Raising a lower bound a few operators at a time: one C–C σ bond and two C–H σ bonds of isopropylamine with its C2–H8 bond stretched to 2.20 Å

Isopropylamine (C₃H₉N, SMILES CC(C)N, with its heavy atoms numbered from the left), with its C2–H8 bond stretched from 1.10 to 2.20 Å. Bond lengths in Å: C2–C3 1.53; C1–H5 1.09. We keep 6 electrons in 6 localized RHF/6-31G* orbitals, and freeze the other 28. Filled in the mean field: 1 = σ(C2–C3), 2 = σ(C1–H5), 3 = σ(C2–H8). Empty: 4 = σ*(C2–H8), 5 = σ*(C2–C3), 6 = σ*(C1–H5).

Let a_p and b_p remove an up and a down electron from orbital p, and E_pq = a_p†a_q + b_p†b_q. Then H = Σ h_pq E_pq + ½ Σ (pq|rs) (E_pq E_rs − δ_qr E_ps) is defined by these rounded integrals, with h_pq = h_qp and (pq|rs) = (qp|rs) = (rs|pq). Any others are set to zero. That can drop small repulsion integrals, apart from their mean field, which we add to h. With that and the rounding, this H is only a model of the active space. Energies are in millihartree.
h11 = −2527, h22 = −2211, h33 = −1730, h44 = −1743, h55 = −1564, h66 = −1317, h12 = −13, h13 = −39, h14 = −2, h15 = −167, h23 = 49, h24 = 18, h26 = −92, h34 = −287, h35 = −51, h36 = 25, h45 = −43, h46 = 24, h56 = −21
(11|11) = 709, (11|22) = 239, (11|33) = 300, (11|44) = 397, (11|55) = 632, (11|66) = 233, (22|22) = 684, (22|33) = 184, (22|44) = 224, (22|55) = 234, (22|66) = 630, (33|33) = 441, (33|44) = 426, (33|55) = 294, (33|66) = 188, (44|44) = 491, (44|55) = 393, (44|66) = 224, (55|55) = 615, (55|66) = 229, (66|66) = 630
(13|13) = 14, (14|14) = 24, (15|15) = 151, (26|26) = 154, (34|34) = 150, (35|35) = 12, (45|45) = 25
(11|13) = −12, (11|14) = −14, (11|15) = 21, (11|23) = −16, (11|24) = −18, (11|26) = 22, (11|34) = 120, (11|35) = 34, (11|45) = −10, (11|46) = 11, (22|14) = −12, (22|15) = 22, (22|23) = 14, (22|24) = 44, (22|34) = 49, (22|36) = −29, (22|45) = −15, (22|46) = 19, (33|13) = 19, (33|14) = 20, (33|15) = 51, (33|24) = −19, (33|26) = 24, (33|34) = −35, (33|36) = 22, (33|45) = 18, (33|46) = −10, (44|13) = 16, (44|14) = 12, (44|15) = 93, (44|23) = −15, (44|24) = −24, (44|26) = 30, (44|34) = 47, (44|36) = 17, (55|13) = −10, (55|14) = −10, (55|23) = −16, (55|24) = −18, (55|26) = 23, (55|34) = 118, (55|35) = 30, (55|45) = −12, (55|46) = 11, (66|14) = −10, (66|15) = 23, (66|23) = 13, (66|24) = 39, (66|26) = −11, (66|34) = 45, (66|36) = −29, (66|45) = −14, (66|46) = 18
(13|14) = 17, (13|15) = 17, (13|45) = 14, (14|35) = 10, (14|45) = 22, (15|34) = 44, (23|26) = −11, (23|34) = −11, (26|46) = 16, (34|35) = 16, (34|36) = −12, (34|45) = −14, (34|46) = 17, (35|45) = 11

E₀ is the lowest energy of this finite-basis H for 6 electrons with total spin 0. ⟨H⟩ is linear in the moments γ_pq = ⟨E_pq⟩ and Γ(pq|rs) = ⟨E_pq E_rs⟩ − δ_qr γ_ps, the spin-free one- and two-electron reduced density matrices (RDMs). As H is real, we can take the state to be real, with γ_pq = γ_qp and Γ(pq|rs) = Γ(rs|pq) = Γ(qp|sr). Minimizing ⟨H⟩ over all values of the moments that meet a chosen set of necessary conditions is a semidefinite program, and gives a lower bound (the variational 2-RDM method, or bootstrap).

Our operators are the excitations E_pq, the triplet excitations M_pq = √6 b_p†a_q, the singlet pairs S_pq = b_q a_p + b_p a_q, the triplet pairs T_pq = √6 a_q a_p, the hole pairs S† and T†, and c_p = √2 a_p and c†. The square roots only clear fractions. Averaging a state over all directions of its spin leaves γ and Γ unchanged, so we always do so, for trial states too. Then γ and Γ determine the averages of our operators' products. Normal ordering gives
⟨E_pq†E_rs⟩ = δ_pr γ_qs + Γ(qp|rs)
⟨M_pq†M_rs⟩ = 3δ_pr γ_qs − Γ(qp|rs) − 2Γ(qs|rp)
⟨S_pq†S_rs⟩ = Γ(pr|qs) + Γ(ps|qr)
⟨T_pq†T_rs⟩ = Γ(pr|qs) − Γ(ps|qr)
For holes, add 2δ_pq w_rs + 2δ_rs w_pq − δ_ps w_rq − δ_rq w_ps to each Γ(pq|rs), where w = δ − γ.

The N-representability conditions that we impose are:
- Sum rules, two for the number of electrons and one for the total spin: Σ γ_pp = 6, Σ_r Γ(pq|rr) = 5γ_pq and Σ_r Γ(pr|rq) = −γ_pq.
- Box bounds: 0 ≤ γ_pp ≤ 2, 0 ≤ Γ(pp|qq) ≤ 4, and any other γ is within ±1 and Γ within ±2.
- ⟨A†A⟩ ≥ 0 for each single operator A above.
- The square O†O has ⟨O†O⟩ ≥ 0 for every real combination O of the operators in a chosen basis, so that their moment matrix ⟨A†B⟩ is positive semidefinite. It has a block for each type of operator, and the constant 1 counts as type E. Complete blocks give the P (S, T), Q (S†, T†) and G (E, M) conditions.

This H is small enough to diagonalize, so we do that first. To make a trial state, we take the main kets of the exact lowest state, and optimize and round their amplitudes. This trial state, which we don't normalize, gives an upper bound. In its kets, pq creates the singlet pair a_p†b_q† + a_q†b_p†, and pp creates a_p†b_p†.
ψ = 500|11 22 33⟩ − 142|11 22 44⟩ − 44|11 33 66⟩ − 41|22 33 55⟩ + 29|11 22 34⟩ − 19|11 22 45⟩ + 16|11 22 46⟩ + 13|11 44 66⟩ + 12|22 44 55⟩ + 8|13 22 45⟩ − 6|15 22 34⟩ + 6|15 22 44⟩ + 5|11 24 33⟩ − 5|22 33 44⟩ − 4|11 22 55⟩ + 4|33 55 66⟩ + 3|11 22 35⟩ − 3|11 34 66⟩ − 3|15 22 33⟩ − 3|22 34 55⟩ + 2|11 22 56⟩ − 2|11 24 66⟩ + 2|11 45 66⟩ − |13 45 66⟩ − |22 46 55⟩
Its energy is U ≈ −8312.669, and its correlation energy, counted from its first ket, is 75. The orbitals hold 1.98, 1.98, 1.83, 0.16, 0.02 and 0.02 electrons, each rounded separately. By the gap we mean U minus the lower bound, and by a gain or loss a rise or fall of the lower bound. We also solve with complete blocks beforehand, and use that bound and E₀ to judge our progress and decide when to stop.

We start from 21 operators, and add 39 by a quick search that, after each solve, takes the candidate with the highest estimated gain per operator. That gives this basis:
Complete blocks: S†
Block E: E13, E14, E15, E31, E32, E34, E35, E36, E43, E44
Block M: M24, M33
Block S: all but S12, S13, S23 and S25
Block T: T24, T26, T36, T46
Block T†: T12†, T16†, T23†, T24†, T25†, T26†
The bound is then −8356.7.

At each step we look for single operators or small groups that would rule out the current minimizer, and shortlist them, mainly by cheap estimates that use ψ. We try each candidate by solving again, and keep the one that raises the bound most per operator. Those that we show or work through are picked afterwards: the winner, and a sample that favours large gains and violations. Choices are made before rounding, and ties or very near ties are broken arbitrarily. Gains, losses and computed bounds follow from the rounded gaps, so a very small gain or loss shows as zero. Moments, matrix entries, weights and other diagnostics are each rounded from unrounded values, so they can disagree in the last digits, or show as zero when small. Numbers are computed in floating point unless they are called proved. Proved bounds are rounded outwards, and the windows between them come from the printed numbers, as do percentages. By the minimizer we mean the optimal moments, taken near their analytic centre if they aren't unique.

The dual solution is a certificate: it writes ⟨H⟩ as the bound plus nonnegative terms, such as weighted squares. A term's slack is its value in ψ, so the slacks add up to the gap and show where the bound, or ψ, falls short. In a tight certificate, an operator's square can therefore have a large weight only if the operator nearly annihilates ψ. A certificate's split into squares isn't unique, so squares that we quote in different places can come from different splits. In tables, O combines the new operators, and perhaps some already in the basis, so that its square has a negative average at the minimizer.

Step 1. The gap is 44.0. We try 30 candidates, and show 8.
Terms with most slack, taking at most one from each block: the square of E15 + 0.37 E34 − 0.29 E13 + 0.27 E43 + … with weight 157 has 10; the square of S11† + 0.45 S13† + 0.33 S14† + 0.2 S35† + … with weight 77 has 3.4.
The off-diagonal moments that lower the minimizer's energy most, relative to ψ, are γ34 = 0.13 (0.08 in ψ; coefficient −574 in ⟨H⟩, counting every term with this moment), Γ(15|15) = −0.31 (−0.16 in ψ; coefficient 151 in ⟨H⟩) and Γ(15|33) = −0.23 (−0.02 in ψ; coefficient 102 in ⟨H⟩).
add | O | ⟨O†O⟩ | in ψ | gain
E33 | E14 − 0.9 E34 + 0.9 E35 − 0.3 E43 + 0.2 E33 | −0.14 | 0.10 | 3.6
E51 | E15 + 0.3 E44 + 0.2 E51 + 0.1 E43 | −0.052 | 0.056 | 9.5
E66 | E15 − 0.9 E66 + 0.4 E44 | −0.31 | 0.078 | 7.3
M21 | M21 + M24 + 0.8 M33 | −0.37 | 0.067 | 0.8
M21, M25 | M21 + 0.9 M25 + 0.8 M33 | −0.36 | 0.063 | 1.1
S13 | S45 + 0.3 S35 + 0.2 S13 | −0.050 | 0.051 | 3.7
T13† | T13† + T23† | −0.70 | 0.009 | 0.5
T34† | T24† + T34† | −1.0 | 0.06 | 1.8
We keep E51, which moves an electron from σ(C2–C3) to σ*(C2–C3). To see why E15 and E51 go together, note that E15|22 33 55⟩ = E51|11 22 33⟩. These kets have amplitudes −41 and 500 in ψ, so they cancel in E15 + 0.082 E51. Its square averages to 0.0036 in ψ, against 0.017 for E15 alone. The new certificate has E51 in the square of E15 + 0.21 E34 + 0.21 E44 + 0.13 E51 + …, with weight 196, and its cross terms with E51 supply 51 of the coefficient 151 of Γ(15|15) in ⟨H⟩.

Step 2. The gap is 34.5. We try 29 candidates, and show 6.
The minimizer has Γ(14|41) = −0.26 (−0.16 in ψ; coefficient 24 in ⟨H⟩) and Γ(14|33) = −0.22 (0.00 in ψ; coefficient 40 in ⟨H⟩). For A = E14, B = E34, C = E43 and D = E33,
⟨A†A⟩ = γ44 + Γ(14|41) = 0.036
⟨A†B⟩ = Γ(14|43) = 0.016, ⟨B†B⟩ = γ44 + Γ(34|43) = 0.329
⟨A†C⟩ = Γ(14|34) = 0.094, ⟨B†C⟩ = Γ(34|34) = −0.547, ⟨C†C⟩ = γ33 + Γ(34|43) = 1.73
⟨A†D⟩ = Γ(14|33) = −0.220, ⟨B†D⟩ = γ34 + Γ(33|34) = 0.32, ⟨C†D⟩ = Γ(33|34) = 0.19, ⟨D†D⟩ = γ33 + Γ(33|33) = 3.29
So O = A − 0.5B − 0.2C + 0.1D has ⟨O†O⟩ = −0.026, against 0.027 in ψ.
Adding E33 gains 3.6.
Other candidates:
add | O | ⟨O†O⟩ | in ψ | gain
1 | E34 − 0.9 E14 + 0.8 E36 − 0.6 E35 + 0.3 E43 − 0.2 | −0.045 | 0.030 | 1.3
E66 | E15 − 0.9 E66 + 0.3 E44 | −0.22 | 0.060 | 5.6
S13 | S45 + 0.5 S35 + 0.2 S13 | −0.050 | 0.053 | 2.8
T13† | T13† + T23† | −0.71 | 0.009 | 0.6
T34† | T24† + T34† | −1.0 | 0.06 | 2.1
We keep E66, which counts the electrons in σ*(C1–H5). The new certificate has E66 in the square of E15 + 0.45 E34 − 0.31 E13 − 0.29 E66 + …, with weight 74.

Step 3. The gap is 28.87. We try 33 candidates, and show 12.
(a) The minimizer has Γ(45|54) = −0.035 (0.00 in ψ; coefficient 25 in ⟨H⟩), Γ(15|34) = −0.172 (−0.07 in ψ; coefficient 88 in ⟨H⟩), Γ(14|35) = −0.096 (−0.01 in ψ; coefficient 20 in ⟨H⟩), Γ(11|33) = 3.46, Γ(13|31) = −1.71 and Γ(44|55) = 0.064. For O = S45 + 0.15 S13,
⟨O†O⟩ = [Γ(44|55) + Γ(45|54)] + 0.0225[Γ(11|33) + Γ(13|31)] + 0.3[Γ(14|35) + Γ(15|34)] = 0.0290 + 0.0394 − 0.0804 = −0.0120, against 0.027 in ψ.
Adding S13 gains 2.11.
(b) The minimizer has γ44 = 0.26 (0.16 in ψ) and Γ(24|43) = 0.23 (0.00 in ψ; coefficient 0 in ⟨H⟩). For A = T34† and B = T24†,
⟨A†A⟩ = 6 − 3γ33 − 3γ44 + Γ(33|44) − Γ(34|43) = 0.01
⟨A†B⟩ = −3γ23 + Γ(23|44) − Γ(24|43) = −0.47, ⟨B†B⟩ = 6 − 3γ22 − 3γ44 + Γ(22|44) − Γ(24|42) = 0.07
So O = A + 0.9B has ⟨O†O⟩ = −0.78, against 0.050 in ψ.
Adding T34† gains 1.91.
(c) The minimizer has Γ(23|55) = 0.17 (0.00 in ψ; coefficient −32 in ⟨H⟩) and γ33 = 1.74 (1.83 in ψ). For A = E23, B = E55, C = E11 and D = E33,
⟨A†A⟩ = γ33 + Γ(23|32) = 0.05
⟨A†B⟩ = Γ(23|55) = 0.17, ⟨B†B⟩ = γ55 + Γ(55|55) = 0.06
⟨A†C⟩ = Γ(11|23) = 0.14, ⟨B†C⟩ = Γ(11|55) = 0.01, ⟨C†C⟩ = γ11 + Γ(11|11) = 3.92
⟨A†D⟩ = Γ(23|33) = −0.02, ⟨B†D⟩ = Γ(33|55) = 0.05, ⟨C†D⟩ = Γ(11|33) = 3.46, ⟨D†D⟩ = γ33 + Γ(33|33) = 3.41
So O = A − 0.9B − 0.3C + 0.3D has ⟨O†O⟩ = −0.29, against 0.062 in ψ.
Adding E11, E23, E33 and E55 gains 12.11.
Gains from other candidates: E23 → 1.10; E33 → 2.29; E55 → 2.67; M21 → 0.56; M25 → 0.93; M34 and M43 → 0.70; T13† → 0.51; T13†, T34† and T36† → 5.90; T15† → 0.00.
We keep E11, E23, E33 and E55. The sum E11 + E55 counts the electrons in σ(C2–C3) and σ*(C2–C3) together, and that number fluctuates much less than its parts: its variance is 0.0033 in ψ, against 0.029 for E11 alone. The new certificate has E11 in the square of E34 − 0.79 E15 − 0.65 E33 + 0.58 E55 + 0.58 E11 + 0.25 E43 + …, with weight 60, and its cross terms with E11 supply 86 of the coefficient 240 of Γ(11|34) in ⟨H⟩.

Step 4. The gap is 16.76. We try 29 candidates, and show 6.
Slack in each block or other part of the certificate, leaving out any that rounds to zero: single operators 3.0, E 3.7, S 2.8, S† 5.7, T 1.2, T† 0.4.
Terms with most slack: the square of E15 + 0.59 E34 + 0.25 E43 − 0.23 E13 + … with weight 148 has 1.7; the square of S34† + 0.96 S14† + 0.6 S13† + 0.41 S15† + … with weight 45 has 1.3.
Off the diagonal, the energy is lowered most by Γ(15|15) = −0.22 (−0.16 in ψ; coefficient 151 in ⟨H⟩), Γ(26|26) = −0.23 (−0.17 in ψ; coefficient 154 in ⟨H⟩), Γ(26|44) = −0.09 (0.00 in ψ; coefficient 60 in ⟨H⟩) and Γ(15|34) = −0.12 (−0.07 in ψ; coefficient 88 in ⟨H⟩).
The minimizer has Γ(25|56) = −0.07 (0.00 in ψ; coefficient 0 in ⟨H⟩), Γ(26|55) = 0.07 (0.00 in ψ; coefficient 46 in ⟨H⟩), Γ(22|55) = 0.04, Γ(25|52) = −0.03, Γ(55|66) = 0.02 and Γ(56|65) = −0.01. For O = T56 + 0.9 T25,
⟨O†O⟩ = [Γ(55|66) − Γ(56|65)] + 0.81[Γ(22|55) − Γ(25|52)] + 1.8[Γ(25|56) − Γ(26|55)] = 0.030 + 0.057 − 0.252 = −0.165, against 0.046 in ψ.
Adding T25 and T56 gains 0.37, and separately they gain 0.15 and 0.26.
Other candidates:
add | O | ⟨O†O⟩ | in ψ | gain
1 | E35 − 0.7 E23 + 0.6 E44 + 0.4 E11 + 0.4 E33 − 1.6 | −0.019 | 0.026 | 2.67
E22 | E23 − 0.8 E14 − 0.7 E11 + 0.7 E22 + 0.6 E66 | −0.039 | 0.031 | 2.67
M25 | M24 + 0.8 M25 | −0.038 | 0.0052 | 0.20
M34 | M24 + 0.9 M33 + 0.2 M34 | −0.018 | 0.0087 | 0.04
T16 | T46 − 0.6 T16 − 0.4 T24 | −0.037 | 0.10 | 0.21
We keep the constant.

Step 5. The gap is 14.09. We try 31 candidates, and show 10.
(a) The minimizer has Γ(14|35) = −0.090 (−0.01 in ψ; coefficient 20 in ⟨H⟩), Γ(45|54) = −0.010 (0.003 in ψ; coefficient 25 in ⟨H⟩), Γ(15|34) = −0.120 (−0.07 in ψ; coefficient 88 in ⟨H⟩), Γ(11|33) = 3.62, Γ(13|31) = −1.81, Γ(14|34) = 0.03, Γ(44|44) = 0.17, Γ(44|45) = 0.027 and Γ(44|55) = 0.025. For O = S45 − 0.2 S44 + 0.1 S13,
⟨O†O⟩ = [Γ(44|55) + Γ(45|54)] + 0.08Γ(44|44) + 0.01[Γ(11|33) + Γ(13|31)] − 0.8Γ(44|45) + 0.2[Γ(14|35) + Γ(15|34)] − 0.08Γ(14|34) = 0.015 + 0.014 + 0.018 − 0.022 − 0.042 − 0.002 = −0.019, against 0.0085 in ψ.
Adding S13 gains 1.71.
(b) The minimizer has γ46 = −0.028 (−0.017 in ψ; coefficient 48 in ⟨H⟩) and γ44 = 0.188 (0.161 in ψ). For A = T26†, B = T24† and C = T46†,
⟨A†A⟩ = 6 − 3γ22 − 3γ66 + Γ(22|66) − Γ(26|62) = 0.006
⟨A†B⟩ = −3γ46 + Γ(22|46) − Γ(24|62) = 0.009, ⟨B†B⟩ = 6 − 3γ22 − 3γ44 + Γ(22|44) − Γ(24|42) = 0.017
⟨A†C⟩ = −3γ24 + Γ(24|66) − Γ(26|64) = −0.19, ⟨B†C⟩ = 3γ26 + Γ(24|46) − Γ(26|44) = 0.18, ⟨C†C⟩ = 6 − 3γ44 − 3γ66 + Γ(44|66) − Γ(46|64) = 5.43
So O = A − 0.7B + 0.06C has ⟨O†O⟩ = −0.017, against 0.035 in ψ.
Adding T46† gains 0.13.
(c) The minimizer has Γ(26|55) = 0.071 (0.00 in ψ; coefficient 46 in ⟨H⟩), γ55 = 0.02, γ66 = 0.024, Γ(26|62) = −0.003 and Γ(55|55) = 0.02. For O = E26 − 0.8 E55,
⟨O†O⟩ = [γ66 + Γ(26|62)] + 0.64[γ55 + Γ(55|55)] − 1.6Γ(26|55) = 0.021 + 0.026 − 0.114 = −0.067, against 0.036 in ψ.
Adding E26 gains 0.38.
Gains from other candidates: E25 → 0.09; E41 → 0.43; E63 → 0.27; M23 → 0.06; M55 → 0.02; M66 → 0.02; T25 and T56 → 0.15.
We keep S13, which takes a singlet pair from σ(C2–C3) and σ(C2–H8). Note that S45|13 22 45⟩ = −2 S13|11 22 33⟩ and S45|15 22 34⟩ = S13|11 22 33⟩. In ψ, |13 22 45⟩, |15 22 34⟩ and |11 22 33⟩ have amplitudes 8, −6 and 500, so they cancel in S45 + 0.044 S13. Its square averages to 0.0066 in ψ, against 0.010 for S45 alone. The new certificate has S13 in the square of S45 + 0.22 S26 − 0.21 S44 + 0.08 S13 + …, with weight 97, and its cross terms with S13 supply 15 of the coefficient 20 of Γ(14|35) in ⟨H⟩.

Step 6. The gap is 12.38. We try 30 candidates, and show 11.
(a) The minimizer has γ33 = 1.810 (1.835 in ψ) and Γ(24|33) = 0.09 (0.04 in ψ; coefficient −38 in ⟨H⟩). For A = M33, B = M24 and C = M34,
⟨A†A⟩ = 3γ33 − 3Γ(33|33) = 0.0278
⟨A†B⟩ = −2Γ(23|34) − Γ(24|33) = −0.0141, ⟨B†B⟩ = 3γ44 − 2Γ(22|44) − Γ(24|42) = 0.026
⟨A†C⟩ = 3γ34 − 3Γ(33|34) = −0.103, ⟨B†C⟩ = −2Γ(23|44) − Γ(24|43) = −0.016, ⟨C†C⟩ = 3γ44 − 2Γ(33|44) − Γ(34|43) = 0.52
So O = A + 0.6B + 0.2C has ⟨O†O⟩ = −0.0040, against 0.0072 in ψ.
Adding M34 gains 0.00.
(b) The minimizer has γ33 = 1.810 (1.835 in ψ). For A = E13 and B = E54,
⟨A†A⟩ = γ33 + Γ(13|31) = 0.0042
⟨A†B⟩ = Γ(13|45) = −0.044, ⟨B†B⟩ = γ44 + Γ(45|54) = 0.19
So O = A + 0.2B has ⟨O†O⟩ = −0.0058, against 0.011 in ψ.
Adding E54 gains 1.32.
Gains from other candidates: E26 → 0.37; E46 → 0.35; E53 → 0.38; M23 → 0.02; M26, M44 and M55 → 0.08; M66 → 0.04; S25 → 0.47; T25 and T56 → 0.15; T46† → 0.14.
We keep E54, which moves an electron from σ*(C2–H8) to σ*(C2–C3).

Step 7. The gap is 11.06. We try 30 candidates, and show 7.
Slack by part: single operators 1.3, E 2.3, S 2.4, S† 3.4, T 1.3, T† 0.4.
Terms with most slack: the square of S25† − 0.34 S24† − 0.21 S22† − 0.14 S35† + … with weight 49 has 1.0; the square of T46 + 0.39 T26 − 0.31 T24 + 0.15 T36 with weight 16 has 1.0.
Off the diagonal, the energy is lowered most by Γ(15|15) = −0.20 (−0.16 in ψ; coefficient 151 in ⟨H⟩), Γ(26|26) = −0.210 (−0.175 in ψ; coefficient 154 in ⟨H⟩) and Γ(26|44) = −0.08 (0.00 in ψ; coefficient 60 in ⟨H⟩).
Gains from some candidates: E26 → 0.30; E53 → 0.46; E63 → 0.19; M22 → 0.04; S23 → 0.05; S25 → 0.46; T25 and T56 → 0.13.
A larger group can help where its members can't. So when progress is slow, we may also add many of a block's operators at once, and repeatedly drop those that the certificate needs least. Of the groups along the way that are small enough for one step (never over 14) and keep over 15% of the gain that the pruning starts with, we take the one that gains most per operator. Blocks that are hardly violated or lack fewer than four operators are left out. A dash means that the operators added gain too little to be worth pruning, or that pruning left no such group.
block | lowest eigenvalue if complete | missing operators | gain from all | group left by pruning | its gain | per operator
E | −0.13 | 19 | 3.77 | E22, E26, E62 | 1.42 | 0.47
M | −0.17 | 34 | 6.40 | M11, M55 | 1.13 | 0.57
T | −0.20 | 11 | 2.01 | T14, T15 | 1.57 | 0.79
T† | −0.072 | 9 | 0.56 | – | – | –
We keep T14 and T15.

Step 8. The gap is 9.49. We try 31 candidates, and show 12.
(a) The minimizer has Γ(25|56) = −0.10 (0.00 in ψ; coefficient 0 in ⟨H⟩), Γ(26|55) = 0.09 (0.00 in ψ; coefficient 46 in ⟨H⟩), Γ(22|55) = 0.04, Γ(25|52) = −0.02, Γ(55|66) = 0.01 and Γ(56|65) = −0.01. For O = T56 + 0.9 T25,
⟨O†O⟩ = [Γ(55|66) − Γ(56|65)] + 0.81[Γ(22|55) − Γ(25|52)] + 1.8[Γ(25|56) − Γ(26|55)] = 0.02 + 0.05 − 0.34 = −0.27, against 0.046 in ψ.
Adding T25 and T56 gains 0.20, and separately they gain 0.07 and 0.01.
(b) The minimizer has Γ(25|53) = 0.028 (0.000 in ψ; coefficient 0 in ⟨H⟩) and Γ(26|54) = −0.022 (0.000 in ψ; coefficient 0 in ⟨H⟩). For A = S25, B = S35 and C = S46,
⟨A†A⟩ = Γ(22|55) + Γ(25|52) = 0.02
⟨A†B⟩ = Γ(23|55) + Γ(25|53) = 0.033, ⟨B†B⟩ = Γ(33|55) + Γ(35|53) = 0.00
⟨A†C⟩ = Γ(24|56) + Γ(26|54) = −0.043, ⟨B†C⟩ = Γ(34|56) + Γ(36|54) = 0.000, ⟨C†C⟩ = Γ(44|66) + Γ(46|64) = 0.02
So O = A − 0.8B + 0.7C has ⟨O†O⟩ = −0.083, against 0.028 in ψ.
Adding S25 gains 0.43.
(c) The minimizer has Γ(14|35) = −0.11 (−0.01 in ψ; coefficient 20 in ⟨H⟩) and Γ(35|53) = −0.020 (−0.014 in ψ; coefficient 12 in ⟨H⟩). For A = E35, B = E41 and C = E43,
⟨A†A⟩ = γ55 + Γ(35|53) = 0.0041
⟨A†B⟩ = Γ(14|35) = −0.109, ⟨B†B⟩ = γ11 + Γ(14|41) = 1.82
⟨A†C⟩ = Γ(34|35) = −0.071, ⟨B†C⟩ = γ13 + Γ(14|43) = 0.00, ⟨C†C⟩ = γ33 + Γ(34|43) = 1.81
So O = A + 0.06B + 0.04C has ⟨O†O⟩ = −0.0052, against 0.0072 in ψ.
Adding E41 gains 0.29.
Gains from other candidates: E24 → 0.19; E25 → 0.06; E26 → 0.32; E53 → 0.41; E65 → 0.03; M23, M26 and M55 → 0.23; M26 and M44 → 0.12; T56 → 0.01; T46† → 0.16.
We keep S25, which takes a singlet pair from σ(C1–H5) and σ*(C2–C3). Since S25 takes an electron from the nearly empty σ*(C2–C3), it nearly annihilates ψ, and its square averages to only 0.019 there. The new certificate has S25 in the square of S26 + 0.38 S35 − 0.35 S25 + 0.2 S24 + …, with weight 45, and its cross terms with S25 supply −6.4 of the coefficient −30 of Γ(22|45) in ⟨H⟩.

Step 9. The gap is 9.06. We try 29 candidates, and show 9.
(a) The minimizer has Γ(26|55) = 0.090 (0.00 in ψ; coefficient 46 in ⟨H⟩), γ55 = 0.02, γ66 = 0.02, Γ(26|62) = 0.00 and Γ(55|55) = 0.02. For O = E26 − 0.9 E55,
⟨O†O⟩ = [γ66 + Γ(26|62)] + 0.81[γ55 + Γ(55|55)] − 1.8Γ(26|55) = 0.020 + 0.032 − 0.162 = −0.110, against 0.042 in ψ.
Adding E26 gains 0.60.
(b) The minimizer has γ46 = −0.027 (−0.017 in ψ; coefficient 48 in ⟨H⟩) and γ44 = 0.180 (0.161 in ψ). For A = T26†, B = T24† and C = T46†,
⟨A†A⟩ = 6 − 3γ22 − 3γ66 + Γ(22|66) − Γ(26|62) = 0.005
⟨A†B⟩ = −3γ46 + Γ(22|46) − Γ(24|62) = 0.010, ⟨B†B⟩ = 6 − 3γ22 − 3γ44 + Γ(22|44) − Γ(24|42) = 0.021
⟨A†C⟩ = −3γ24 + Γ(24|66) − Γ(26|64) = −0.22, ⟨B†C⟩ = 3γ26 + Γ(24|46) − Γ(26|44) = 0.16, ⟨C†C⟩ = 6 − 3γ44 − 3γ66 + Γ(44|66) − Γ(46|64) = 5.46
So O = A − 0.6B + 0.06C has ⟨O†O⟩ = −0.018, against 0.029 in ψ.
Adding T46† gains 0.21.
(c) The minimizer has Γ(25|43) = 0.020 (0.000 in ψ; coefficient 0 in ⟨H⟩), γ33 = 1.82, γ44 = 0.180, γ55 = 0.024, Γ(25|34) = 0.005, Γ(25|52) = −0.024, Γ(34|34) = −0.530 and Γ(34|43) = −0.002. For O = E25 − 0.6 E34 − 0.2 E43,
⟨O†O⟩ = [γ55 + Γ(25|52)] + 0.36[γ44 + Γ(34|43)] + 0.04[γ33 + Γ(34|43)] − 1.2Γ(25|43) − 0.4Γ(25|34) + 0.24Γ(34|34) = 0.0000 + 0.0641 + 0.0727 − 0.0240 − 0.0020 − 0.1272 = −0.0164, against 0.010 in ψ.
Adding E25 gains 0.01.
Gains from other candidates: E45 → 0.06; M22 → 0.11; M55 → 0.00; S23 → 0.12; T25 and T56 → 0.15; T56 → 0.01.
We keep E26, which moves an electron from σ*(C1–H5) to σ(C1–H5). Since E26 puts an electron into the nearly full σ(C1–H5), it nearly annihilates ψ, and its square averages to only 0.016 there. The new certificate has E26 in the square of E44 + 0.97 E26 + 0.76 E33 − 2.35 + …, with weight 19, and its cross terms with E26 supply 27 of the coefficient 48 of Γ(26|33) in ⟨H⟩.

Step 10. The gap is 8.46. We try 30 candidates, and show 14.
(a) The minimizer has Γ(26|44) = −0.063 (0.00 in ψ; coefficient 60 in ⟨H⟩), γ22 = 1.98, γ44 = 0.18, γ66 = 0.020, Γ(26|26) = −0.197, Γ(26|62) = −0.002 and Γ(44|44) = 0.16. For O = E26 + 0.2 E44 + 0.1 E62,
⟨O†O⟩ = [γ66 + Γ(26|62)] + 0.04[γ44 + Γ(44|44)] + 0.01[γ22 + Γ(26|62)] + 0.44Γ(26|44) + 0.2Γ(26|26) = 0.0180 + 0.0136 + 0.0198 − 0.0277 − 0.0394 = −0.0157, against 0.013 in ψ.
Adding E62 gains 0.95.
(b) The minimizer has Γ(24|55) = 0.062 (0.00 in ψ; coefficient −36 in ⟨H⟩), γ44 = 0.178, γ55 = 0.02, Γ(24|42) = −0.175 and Γ(55|55) = 0.02. For O = E24 − 0.7 E55,
⟨O†O⟩ = [γ44 + Γ(24|42)] + 0.49[γ55 + Γ(55|55)] − 1.4Γ(24|55) = 0.003 + 0.020 − 0.087 = −0.064, against 0.018 in ψ.
Adding E24 gains 0.33.
Gains from other candidates: E46 → 0.35; E53 → 0.42; M22 → 0.05; M26 → 0.05; M26 and M62 → 0.87; M34 → 0.01; M66 → 0.05; S23 → 0.11; T25, T45 and T56 → 0.07; T14† → 0.00; T36† → 0.25; T46† → 0.21.
We keep E62, which moves an electron from σ(C1–H5) to σ*(C1–H5). Note that E26|11 33 66⟩ = E62|11 22 33⟩. These kets have amplitudes −44 and 500 in ψ, so they cancel in E26 + 0.088 E62. Its square averages to 0.00008 in ψ, against 0.016 for E26 alone. The new certificate has E62 in the square of E26 + 0.21 E44 + 0.1 E62 − 0.62 + …, with weight 190, and its cross terms with E62 supply 37 of the coefficient 154 of Γ(26|26) in ⟨H⟩.

Step 11. The gap is 7.51. We try 31 candidates, and show 10.
Slack by part: single operators 0.4, E 2.1, S 2.0, S† 2.3, T 0.5, T† 0.2.
Terms with most slack: the square of S14† + 0.43 S15† + 0.28 S34† + 0.2 S13† + … with weight 56 has 0.8; the square of E34 + 0.62 E11 + 0.57 E15 − 1.69 + … with weight 65 has 0.8; the square of S45 + 0.31 S35 + 0.16 S14 + 0.12 S26 + … with weight 62 has 0.7.
(a) The minimizer has Γ(24|55) = 0.062 (0.00 in ψ; coefficient −36 in ⟨H⟩), γ44 = 0.176, γ55 = 0.02, Γ(24|42) = −0.176 and Γ(55|55) = 0.02. For O = E24 − 0.7 E55,
⟨O†O⟩ = [γ44 + Γ(24|42)] + 0.49[γ55 + Γ(55|55)] − 1.4Γ(24|55) = 0.000 + 0.020 − 0.087 = −0.067, against 0.018 in ψ.
Adding E24 gains 0.41.
(b) The minimizer has γ24 = 0.07 (0.02 in ψ; coefficient 36 in ⟨H⟩). For A = T14† and B = T12†,
⟨A†A⟩ = 6 − 3γ11 − 3γ44 + Γ(11|44) − Γ(14|41) = 0.00
⟨A†B⟩ = −3γ24 + Γ(11|24) − Γ(12|41) = −0.080, ⟨B†B⟩ = 6 − 3γ11 − 3γ22 + Γ(11|22) − Γ(12|21) = 0.02
So O = A + 0.9B has ⟨O†O⟩ = −0.13, against 0.042 in ψ.
Adding T14† gains 0.00.
(c) The minimizer has γ24 = 0.07 (0.02 in ψ; coefficient 36 in ⟨H⟩) and γ66 = 0.0207 (0.0174 in ψ). For A = T26† and B = T46†,
⟨A†A⟩ = 6 − 3γ22 − 3γ66 + Γ(22|66) − Γ(26|62) = 0.0023
⟨A†B⟩ = −3γ24 + Γ(24|66) − Γ(26|64) = −0.22, ⟨B†B⟩ = 6 − 3γ44 − 3γ66 + Γ(44|66) − Γ(46|64) = 5.44
So O = A + 0.04B has ⟨O†O⟩ = −0.0066, against 0.0050 in ψ.
Adding T46† gains 0.38.
Gains from other candidates: E16 → 0.02; E45 → 0.06; E53 → 0.40; M26 and M62 → 0.65; S12 → 0.05; S23 → 0.13; T34† → 0.06.
We keep E24, which moves an electron from σ*(C2–H8) to σ(C1–H5). The new certificate has E24 in the square of E11 + E55 − 0.74 E24 + 0.64 E33 − 3.23 + …, with weight 26, and its cross terms with E24 supply −25 of the coefficient −38 of Γ(24|33) in ⟨H⟩.

Step 12. The gap is 7.10. We try 31 candidates, and show 9.
(a) The minimizer has Γ(46|64) = −0.019 (0.000 in ψ; coefficient 0 in ⟨H⟩), Γ(46|55) = −0.021 (0.000 in ψ; coefficient 22 in ⟨H⟩), Γ(13|64) = −0.009 (0.000 in ψ; coefficient 0 in ⟨H⟩), γ33 = 1.823, γ55 = 0.023, γ66 = 0.020, Γ(13|31) = −1.815, Γ(13|55) = −0.004 and Γ(55|55) = 0.019. For O = E46 + 0.5 E13 + 0.4 E55,
⟨O†O⟩ = [γ66 + Γ(46|64)] + 0.25[γ33 + Γ(13|31)] + 0.16[γ55 + Γ(55|55)] + Γ(13|64) + 0.8Γ(46|55) + 0.4Γ(13|55) = 0.0010 + 0.0020 + 0.0067 − 0.0090 − 0.0168 − 0.0016 = −0.0177, against 0.026 in ψ.
Adding E46 gains 0.35.
(b) For A = M11 and B = M33,
⟨A†A⟩ = 3γ11 − 3Γ(11|11) = 0
⟨A†B⟩ = −Γ(11|33) − 2Γ(13|31) = −0.0099, ⟨B†B⟩ = 3γ33 − 3Γ(33|33) = 0.035
So O = A + 0.3B has ⟨O†O⟩ = −0.0028, against 0.0067 in ψ.
Adding M11 gains 0.03.
(c) The minimizer has Γ(15|56) = 0.016 (0.000 in ψ; coefficient 0 in ⟨H⟩), Γ(16|55) = −0.016 (0.000 in ψ; coefficient 0 in ⟨H⟩), Γ(11|55) = 0.009, Γ(15|51) = 0.001, Γ(55|66) = 0.010 and Γ(56|65) = −0.007. For O = T15 − 0.9 T56,
⟨O†O⟩ = [Γ(11|55) − Γ(15|51)] + 0.81[Γ(55|66) − Γ(56|65)] − 1.8[Γ(15|56) − Γ(16|55)] = 0.008 + 0.014 − 0.058 = −0.036, against 0.010 in ψ.
Adding T56 gains 0.00.
Gains from other candidates: E53 → 0.35; E61 → 0.06; E65 → 0.01; M15 and M51 → 0.33; T34 → 0.12; T46† → 0.33.
We keep E46, which moves an electron from σ*(C1–H5) to σ*(C2–H8). The new certificate has E46 in the square of E26 + 0.73 E11 + 0.68 E46 − 2.27 + …, with weight 42.

Step 13. The gap is 6.75. We try 30 candidates, and show 10.
Off the diagonal, the energy is lowered most by Γ(15|15) = −0.191 (−0.163 in ψ; coefficient 151 in ⟨H⟩), Γ(24|33) = 0.12 (0.04 in ψ; coefficient −38 in ⟨H⟩) and Γ(11|24) = 0.12 (0.04 in ψ; coefficient −36 in ⟨H⟩).
add | O | ⟨O†O⟩ | in ψ | gain
E16 | E16 − 0.5 E55 + 0.2 E44 | −0.022 | 0.019 | 0.04
E25 | E25 + 0.7 E35 + 0.6 E24 | −0.024 | 0.0033 | 0.03
E53 | E13 − 0.3 E14 − 0.3 E34 + 0.2 E54 − 0.1 E43 − 0.06 E53 | −0.00081 | 0.014 | 0.37
E64 | E24 + 0.8 E14 − 0.4 E64 | −0.013 | 0.029 | 0.09
M15, M51 | M15 + 0.5 M33 − 0.1 M51 | −0.030 | 0.0047 | 0.34
M22 | M22 + 0.3 M33 | −0.0035 | 0.0029 | 0.06
M26, M43, M62 | M26 − 0.8 M33 − 0.1 M43 − 0.1 M62 | −0.10 | 0.021 | 0.46
T34 | T15 + 0.6 T34 − 0.1 T14 | −0.012 | 0.0015 | 0.10
T56 | T15 + 0.9 T56 | −0.064 | 0.010 | 0.00
T46† | T26† + 0.03 T46† | −0.0046 | 0.0022 | 0.27
We keep E53, which moves an electron from σ(C2–H8) to σ*(C2–C3).

Steps 14 to 16, showing only what we keep:
step | gap | add | O | ⟨O†O⟩ | in ψ | gain
14 | 6.38 | M15, M34, M43, M51 | M15 + 0.8 M34 − 0.3 M43 − 0.1 M51 | −0.13 | 0.028 | 1.01
15 | 5.37 | T46† | T26† + 0.03 T46† | −0.0039 | 0.0022 | 0.24
16 | 5.13 | M26, M44, M62 | M26 + 0.7 M44 − 0.1 M62 | −0.059 | 0.021 | 0.43

At step 16 we also tried adding many operators at once and pruning them, but got no better small group. With 25 operators added, the bound is −8317.37 and the gap is 4.70. We stop here to keep the program small.

Gains from completing one block: E → 1.28; M → 1.40; S → 0.11; T → 0.22; T† → 0.35.
Completing every block, which gives all of P, Q and G, would leave a gap of 2.170. Adding the T1 and T2 conditions as well, ⟨O†O + OO†⟩ ≥ 0 for every cubic O, would leave 0.296.

The sum-of-squares certificate for the conditions that we chose, rounded to rational numbers and verified in exact arithmetic, proves E₀ ≥ −8317.37. These are some of its main squares:
weight | operator | slack
422 | E15 + 0.13 E44 − 0.11 E14 − 0.15 + … | 0.33
165 | E11 + 0.99 E55 + 0.51 E44 − 2.9 + … | 0.24
46 | E34 + 0.28 E43 − 0.27 E13 − 0.25 E35 + … | 0.23
46 | E33 + 0.98 E44 + 0.66 E13 − 1.99 + … | 0.46
41 | S44 − 0.37 S34 + 0.31 S33 + 0.28 S15 + … | 0.24
27 | S33† + 0.29 S44† − 0.13 S24† + 0.09 S45† + … | 0.04
The sum E11 + E55 counts the electrons in σ(C2–C3) and σ*(C2–C3) together, and that number fluctuates much less than its parts: its variance is 0.0033 in ψ, against 0.032 for E55 alone.

With the trial state, we have proved −8317.37 ≤ E₀ ≤ −8312.66, a window of 4.71, or 6.3% of ψ's correlation energy. Our earlier diagonalization gave E₀ ≈ −8312.96, so the lower bound is off by 4.41 and the upper by 0.30.